Four estimates tested against bounds for the transverse-field Ising model on an open chain of four sites

The bonds ⟨ij⟩ are 1–2, 2–3, 3–4. With Pauli matrices, H = Σ J ZᵢZⱼ − Σ h Xᵢ. On which side of the lowest eigenvalue E₀ do the usual estimates from three moments of a state φ fall?
  (a) J = −3; h = 2; φ is spread over all configurations
  (b) J = 2 on 2–3 and 1 elsewhere; h = 2 on sites 1, 4 and 1 elsewhere; φ is built from a configuration of lowest energy
  (c) J = −2; h = 1; φ is built from a configuration of lowest energy

Bounds are rounded outwards (lower ones down, upper ones up), while estimates and Ritz values are rounded to the nearest. Percentages come from the rounded numbers as printed.

(a) No off-diagonal element is positive, so by Perron–Frobenius some ground state is nonnegative and has every symmetry. Up to the site permutation (1 4)(2 3), and flipping all spins, the amplitudes (with their weights) are ψ₁ on ↑↑↑↑ (2), ψ₂ on ↓↑↑↑ (4), ψ₃ on ↑↓↑↑ (4), ψ₄ on ↓↓↑↑ (2), ψ₅ on ↓↑↓↑ (2), ψ₆ on ↓↑↑↓ (2). The weight w counts the configurations that share an amplitude. H is symmetric for the squared norm Σ wψ², and ⟨H⟩ = Σ wψ(Hψ)/Σ wψ². On the amplitudes, H acts as
  (Hψ)₁ = −9ψ₁ − 4ψ₂ − 4ψ₃
  (Hψ)₂ = −2ψ₁ − 3ψ₂ − 2ψ₄ − 2ψ₅ − 2ψ₆
  (Hψ)₃ = −2ψ₁ + 3ψ₃ − 2ψ₄ − 2ψ₅ − 2ψ₆
  (Hψ)₄ = −4ψ₂ − 4ψ₃ − 3ψ₄
  (Hψ)₅ = −4ψ₂ − 4ψ₃ + 9ψ₅
  (Hψ)₆ = −4ψ₂ − 4ψ₃ + 3ψ₆

φ = (1, 1, 1, 1, 1, 1) has Hφ = (−17, −11, −5, −11, 1, −5) and H²φ = (217, 97, 49, 97, 73, 49). Its means of H, H² and H³ are −128/16, 1456/16, −15104/16, so its energy is η = −8, with variance σ² = 27 and third central moment κ = 216. In the span of φ and Hφ, the Ritz values are η + y ± √(y² + σ²) with y = κ/(2σ²), here −4 ± √(16 + 27) ≈ −10.557, 2.557, and φ's squared overlap with the lower state is p = [1 + y/√(y² + σ²)]/2 ≈ 0.805.

For any positive ψ, the lowest level is a weighted average of the entry-by-entry ratios Hψ/ψ, as the overlap of ψ with that nonnegative ground state shows. So the least ratio is a lower bound (Barta), while ⟨H⟩ is an upper bound. ψ = (58, 22, 13, 17, 7, 10) gives Hψ = (−662, −250, −145, −191, −77, −110), with ratios of about −11.41, −11.36, −11.15, −11.24, −11, −11. The least gives E₀ ≥ −331/29 ≥ −11.4138, and ⟨H⟩ = (−76792 − 22000 − 7540 − 6494 − 1078 − 2200)/(6728 + 1936 + 676 + 578 + 98 + 200) ≤ −11.3649.

Hence −11.4138 ≤ E₀ ≤ −11.3649, a gap of 2.1% of the trial energy's depth below the best unsymmetrized configuration (at −9). Numerically (uncertified) E₀ ≈ −11.3660, so the lower bound has 98% of the slack.

Set against that enclosure, the estimates from φ (with the Ritz values and p unrounded) are
  Weinstein, η − σ: −13.196, below E₀
  Temple, η − σ²/(β − η) with the upper Ritz value for β: −10.557, above E₀
  Davidson, which multiplies the lower Ritz value's gain on η by 2 − p: −11.056, above E₀
  connected moments, η − σ⁴/κ: −11.375, undecided
Temple's formula has returned the lower Ritz value, an upper bound: it needs a β that is at most the second level.

(b) Now
  (Hψ)₁ = 4ψ₁ − 4ψ₂ − 2ψ₃
  (Hψ)₂ = −2ψ₁ + 2ψ₂ − ψ₄ − ψ₅ − 2ψ₆
  (Hψ)₃ = −ψ₁ − 2ψ₃ − 2ψ₄ − 2ψ₅ − ψ₆
  (Hψ)₄ = −2ψ₂ − 4ψ₃
  (Hψ)₅ = −2ψ₂ − 4ψ₃ − 4ψ₅
  (Hψ)₆ = −4ψ₂ − 2ψ₃

φ = (0, 0, 0, 0, 1, 0) has Hφ = (0, −1, −2, 0, −4, 0) and H²φ = (8, 2, 12, 10, 26, 8). Its means of H, H² and H³ are −8/2, 52/2, −312/2, so η = −4, with σ² = 10 and κ = 28. The Ritz values are −13/5 ± √(49/25 + 10) ≈ −6.058, 0.858, and p ≈ 0.702.

ψ = (14, 17, 40, 27, 60, 21) gives Hψ = (−92, −123, −289, −194, −434, −148), with ratios of about −6.57, −7.24, −7.225, −7.19, −7.23, −7.05. The least gives E₀ ≥ −123/17 ≥ −7.2353, and ⟨H⟩ = (−2576 − 8364 − 46240 − 10476 − 52080 − 6216)/(392 + 1156 + 6400 + 1458 + 7200 + 882) = −7872/1093 ≤ −7.2021.

Hence −7.2353 ≤ E₀ ≤ −7.2021, a gap of 1.0% of the trial energy's depth below the best unsymmetrized configuration (at −4). Numerically E₀ ≈ −7.2034, so the lower bound has 96% of the slack.

Set against that enclosure, the estimates from φ (with the Ritz values and p unrounded) are
  Weinstein: −7.162, above E₀
  Temple: −6.058, above E₀
  Davidson: −6.671, above E₀
  connected moments: −7.571, below E₀
Weinstein's interval η ± σ always holds some level, but here not the lowest.

(c) Now
  (Hψ)₁ = −6ψ₁ − 2ψ₂ − 2ψ₃
  (Hψ)₂ = −ψ₁ − 2ψ₂ − ψ₄ − ψ₅ − ψ₆
  (Hψ)₃ = −ψ₁ + 2ψ₃ − ψ₄ − ψ₅ − ψ₆
  (Hψ)₄ = −2ψ₂ − 2ψ₃ − 2ψ₄
  (Hψ)₅ = −2ψ₂ − 2ψ₃ + 6ψ₅
  (Hψ)₆ = −2ψ₂ − 2ψ₃ + 2ψ₆

φ = (1, 0, 0, 0, 0, 0) has Hφ = (−6, −1, −1, 0, 0, 0) and H²φ = (40, 8, 4, 4, 4, 4). Its means of H, H² and H³ are −12/2, 80/2, −528/2, so η = −6, with σ² = 4 and κ = 24. The Ritz values are −3 ± √(9 + 4) ≈ −6.606, 0.606, and p ≈ 0.916.

ψ = (39, 11, 6, 7, 3, 4) gives Hψ = (−268, −75, −41, −48, −16, −26), with ratios of about −6.87, −6.82, −6.83, −6.86, −5.33, −6.5. The least gives E₀ ≥ −268/39 ≥ −6.8718, and ⟨H⟩ = (−20904 − 3300 − 984 − 672 − 96 − 208)/(3042 + 484 + 144 + 98 + 18 + 32) ≤ −6.8528.

Hence −6.8718 ≤ E₀ ≤ −6.8528, a gap of 2.2% of the trial energy's depth below the best unsymmetrized configuration (at −6). Numerically E₀ ≈ −6.8541, so the lower bound has 93% of the slack.

Set against that enclosure, the estimates from φ (with the Ritz values and p unrounded) are
  Weinstein: −8.000, below E₀
  Temple: −6.606, above E₀
  Davidson: −6.656, above E₀
  connected moments: −6.667, above E₀